Lowest level of a polyomino of 13 squares with free and repulsive walls

· · · A ·
· B C D E
F G H I ·
J K L M ·

In the union of these 13 unit squares, a particle has the energy ∫|∇ψ|² + ∮αψ², so that ∂ψ/∂n + αψ = 0 on the boundary. Here α = 3 along the left of FJ, the right of IM and the right of A; and α = 0 (free, or Neumann) on every other wall. Bound the lowest eigenvalue λ, in the continuum. How does λ respond to a change of one wall?

Bounds are rounded outwards (lower ones down, upper ones up). Gaps come from the printed bounds.

A constant ψ gives λ ≤ (3×5)/13 = 15/13. Along a straight run of squares, the energy per unit probability is at least the lowest level of an interval with the same length and end coefficients.

direction | runs | length | α at the ends | level ≥
along x | A | 1 | 0, 3 | 1.421
along x | BCDE | 4 | 0, 0 | 0
along x | FGHI, JKLM | 4 | 3, 3 | 0.455
along y | ADIM | 4 | 0, 0 | 0
along y | BGK, CHL | 3 | 0, 0 | 0
along y | E | 1 | 0, 0 | 0
along y | FJ | 2 | 0, 0 | 0

No square's two runs are cheaper than B's, so slicing gives only λ ≥ 0.

From above, try a piecewise bilinear ψ with these corner values:

 ·  ·  ·  7  2  ·
 · 19 17 11  6  7
 4 15 17 13  6  7
 4 12 16 12  3  ·
 3 12 15 12  3  ·

Summed over A to M, ∫|∇ψ|² = (246 + 40 + 160 + 226 + 6 + 564 + 82 + 102 + 412 + 436 + 76 + 76 + 486)/6 = 1456/3 and ∫ψ² = (1644 + 10420 + 7648 + 3028 + 1524 + 3036 + 8140 + 7620 + 2806 + 2380 + 6844 + 6844 + 2268)/36 = 32101/18. The integral of ψ² is 227/3 where α = 3. So λ ≤ 12822/32101 ≤ 0.3995.

Hersch's method gives each shared edge its own number p, and adds p∫ψ² over that edge to the energy on one side and −p∫ψ² on the other, which changes nothing in total. Each square then separates into intervals with these Robin coefficients at their ends (α at walls), and λ is at least the lowest square's level. The table gives each interval's two coefficients and its ground state, with rounded constants and coordinates measured within the square, and adds up the exact levels, each rounded down.

square | x ends: ground state | y ends: ground state | level ≥
A | (0, 3): cos(1.19x) | (−0.81, 0): cosh(1.04(1−y)) | 1.421 − 1.084 = 0.337
B | (0, 0.09): cos(0.296x) | (0.27, 0): cos(0.497(1−y)) | 0.087 + 0.247 = 0.334
C | (−0.09, 0.42): cos(0.513x + 0.17) | (0.07, 0): cos(0.262(1−y)) | 0.262 + 0.068 = 0.330
D | (−0.42, −0.38): cosh(0.926(1−x) − 0.44) | (0.53, 0.81): cos(1.09y − 0.45) | −0.857 + 1.190 = 0.333
E | (0.38, 0): cos(0.580(1−x)) | (0, 0): 1 | 0.336
F | (3, −0.64): sin(0.494x + 0.16) | (0.1, 0): cos(0.311(1−y)) | 0.244 + 0.096 = 0.340
G | (0.64, 0.03): cos(0.748x − 0.71) | (0.08, −0.27): cosh(0.475y + 0.17) | 0.559 − 0.226 = 0.333
H | (−0.03, 0.33): cos(0.513x + 0.058) | (0.15, −0.07): cos(0.260y − 0.52) | 0.263 + 0.067 = 0.330
I | (−0.33, 3): sin(0.929(1−x) + 0.30) | (0.14, −0.53): cosh(0.729y + 0.19) | 0.863 − 0.531 = 0.332
J | (3, −0.55): sin(0.659x + 0.22) | (0, −0.1): cosh(0.322y) | 0.434 − 0.104 = 0.330
K | (0.55, −0.04): cos(0.644x − 0.71) | (0, −0.08): cosh(0.287y) | 0.415 − 0.083 = 0.332
L | (0.04, 0.52): cos(0.698x − 0.057) | (0, −0.15): cosh(0.397y) | 0.486 − 0.158 = 0.328
M | (−0.52, 3): sin(0.704(1−x) + 0.23) | (0, −0.14): cosh(0.383y) | 0.495 − 0.147 = 0.348

Hence λ ≥ 0.328, set by L. Subdividing tightens this. Each row below uses the optimal p on its grid for the lower bound, and Rayleigh–Ritz with piecewise biquadratic functions for the upper one. Graded parts grow as 1:3:5:… from both ends.

parts per side | numbers p | functions | lower | upper | gap/upper | time
1 | 17 | 71 | 0.333 | 0.363 | 8.3% | 6 ms
2 equal | 86 | 245 | 0.344 | 0.359 | 4.2% | 20 ms
4 graded | 380 | 905 | 0.3526 | 0.3565 | 1.1% | 30 ms
8 graded | 1592 | 3473 | 0.35506 | 0.35606 | 0.28% | 0.1 s
16 graded | 6512 | 13601 | 0.35572 | 0.35599 | 0.076% | 0.7 s

With a single wall changed, the same two methods give these enclosures of λ, for seven of the twelve walls.

wall | α | lower | upper
right of A | 3 → 0 | 0.2351 | 0.2358
right of IM | 3 → 0 | 0.1633 | 0.1637
left of FJ | 3 → 0 | 0.1466 | 0.1468
left of B | 0 → ∞ | 0.5452 | 0.5494
top of E | 0 → ∞ | 0.4017 | 0.4027
top of F | 0 → ∞ | 0.4579 | 0.4661
right of E | 0 → ∞ | 0.3913 | 0.3915